Barta and Temple with polynomials for a Coulomb-plus-linear potential in a ball

(a) A particle in the unit ball, with ψ = 0 on the boundary, has H = −∇² + V with V = 4/r + 20r (ħ²/2m = 1). E₀ is its lowest energy. Enclose E₀.
(b) As in (a), with V = 6/r + 20r.

Bounds are rounded outwards (lower ones down, upper ones up), and the second level without V is rounded down. Gaps and percentages come from the rounded numbers as printed.

(a) The ground state has no node, so work among radial states. Here ∇²ψ = ψ″ + 2ψ′/r, with weight r².

If ψ > 0 inside, Barta's inequality gives E₀ ≥ inf U, where U = Hψ/ψ.

For ψ = (1 − r)(1 − r/2) = 1 − 3r/2 + r²/2, Hψ = 7/r − 9 + 22r − 30r² + 10r³, and
  r(2 − r)(U − 103/4) = 14 − 111r/2 + 263r²/4 − 20r³ = (r − 3/5)²(511/20 − 20r) + (81/5)(r − 49/90)² ≥ 0
so E₀ ≥ 103/4 = 25.75.

For ψ = (1 − r)(1 + r − r²) = 1 − 2r² + r³, Hψ = 4/r + 12 + 4r² − 40r³ + 20r⁴, and
  r(1 + r − r²)(U − 137/5) = 4 − 57r/5 − 57r²/5 + 237r³/5 − 20r⁴ = r(r − 1/2)²(137/5 − 20r) + 21(r − 73/168)² + 47/1344 ≥ 0
so E₀ ≥ 137/5 = 27.4.

Without V the second level of this sector is 4π² > 39. As
  r(V − 160/9) = 4 − 160r/9 + 20r² = 20(r − 4/9)² + 4/81 ≥ 0
H's second level is E₁ ≥ 39 + 160/9 > 56 = ρ. If E₁ ≥ ρ, then (H − E₀)(H − ρ) ≥ 0, so a state of mean energy η < ρ and variance σ² gives Temple's bounds η − σ²/(ρ − η) ≤ E₀ ≤ η.

For ψ = 1 − r, (H − 30)ψ = 6/r − 34 + 50r − 20r². Averaging over the normalized measure, ⟨rⁿ⟩ = 3/(n + 3). Then
  ‖ψ‖² = ⟨1 − 2r + r²⟩ = 1 − 3/2 + 3/5 = 1/10
  (ψ, (H − 30)ψ) = ⟨6/r − 40 + 84r − 70r² + 20r³⟩ = 9 − 40 + 63 − 42 + 10 = 0
  ‖(H − 30)ψ‖² = ⟨36/r² − 408/r + 1756 − 3640r + 3860r² − 2000r³ + 400r⁴⟩ = 108 − 612 + 1756 − 2730 + 2316 − 1000 + 1200/7 = 66/7
so η = 30 and σ² = (66/7)/(1/10) = 660/7. Thus E₀ ≥ 30 − (660/7)/(56 − 30) = 2400/91 > 26.37.

So 27.40 ≤ E₀ ≤ 30.00, a gap of 26% of the kinetic energy (9.99). Numerically (uncertified) E₀ ≈ 29.475. On the same scale the lower bounds 25.75, 27.40 and 26.37 miss it by 37%, 21% and 31%, and the upper by 5.3%.

(b) For ψ = (1 − r)(1 + r/2) = 1 − r/2 − r²/2, Hψ = 7/r + 17r − 10r² − 10r³, and
  r(1 − r)(2 + r)(U − 88/3) = 14 − 176r/3 + 190r²/3 + 28r³/3 − 20r⁴ = (r − 1/2)²[20r(1 − r) + (56 − 92r/3)] + 5r²/3 ≥ 0
so E₀ ≥ 88/3 > 29.33.

For ψ = (1 − r)(1 + 4r − 3r²) = 1 + 3r − 7r² + 3r³, Hψ = 60 − 58r + 78r² − 140r³ + 60r⁴, and
  (1 + 4r − 3r²)(U − 261/8) = 219/8 − 257r/2 + 1423r²/8 − 60r³ = (r − 1/2)²(401/6 − 60r) + (1225/24)(r − 16/35)² ≥ 0
so E₀ ≥ 261/8 > 32.62.

As
  r(V − 175/8) = 6 − 175r/8 + 20r² = 20(r − 35/64)² + 19/1024 ≥ 0
H's second level is E₁ ≥ 39 + 175/8 > 60 = ρ.

For ψ = 1 − r², (H − 35)ψ = 6/r − 29 + 14r + 35r² − 20r³. Averaging over the normalized measure, ⟨rⁿ⟩ = 3/(n + 3). Then
  ‖ψ‖² = ⟨1 − 2r² + r⁴⟩ = 1 − 6/5 + 3/7 = 8/35
  (ψ, (H − 35)ψ) = ⟨6/r − 29 + 8r + 64r² − 34r³ − 35r⁴ + 20r⁵⟩ = 9 − 29 + 6 + 192/5 − 17 − 15 + 15/2 = −1/10
  ‖(H − 35)ψ‖² = ⟨36/r² − 348/r + 1009 − 392r − 2074r² + 2140r³ + 665r⁴ − 1400r⁵ + 400r⁶⟩ = 108 − 522 + 1009 − 294 − 6222/5 + 1070 + 285 − 525 + 400/3 = 299/15
so η = 35 + (−1/10)/(8/35) = 553/16 and σ² = (299/15)/(8/35) − (7/16)² = 66829/768. Thus E₀ ≥ 553/16 − (66829/768)/(60 − 553/16) = 38024/1221 > 31.14.

So 32.62 ≤ E₀ ≤ 34.57, a gap of 19% of the kinetic energy (10.2). Numerically (uncertified) E₀ ≈ 33.981. On the same scale the lower bounds 29.33, 32.62 and 31.14 miss it by 46%, 13% and 28%, and the upper by 5.8%.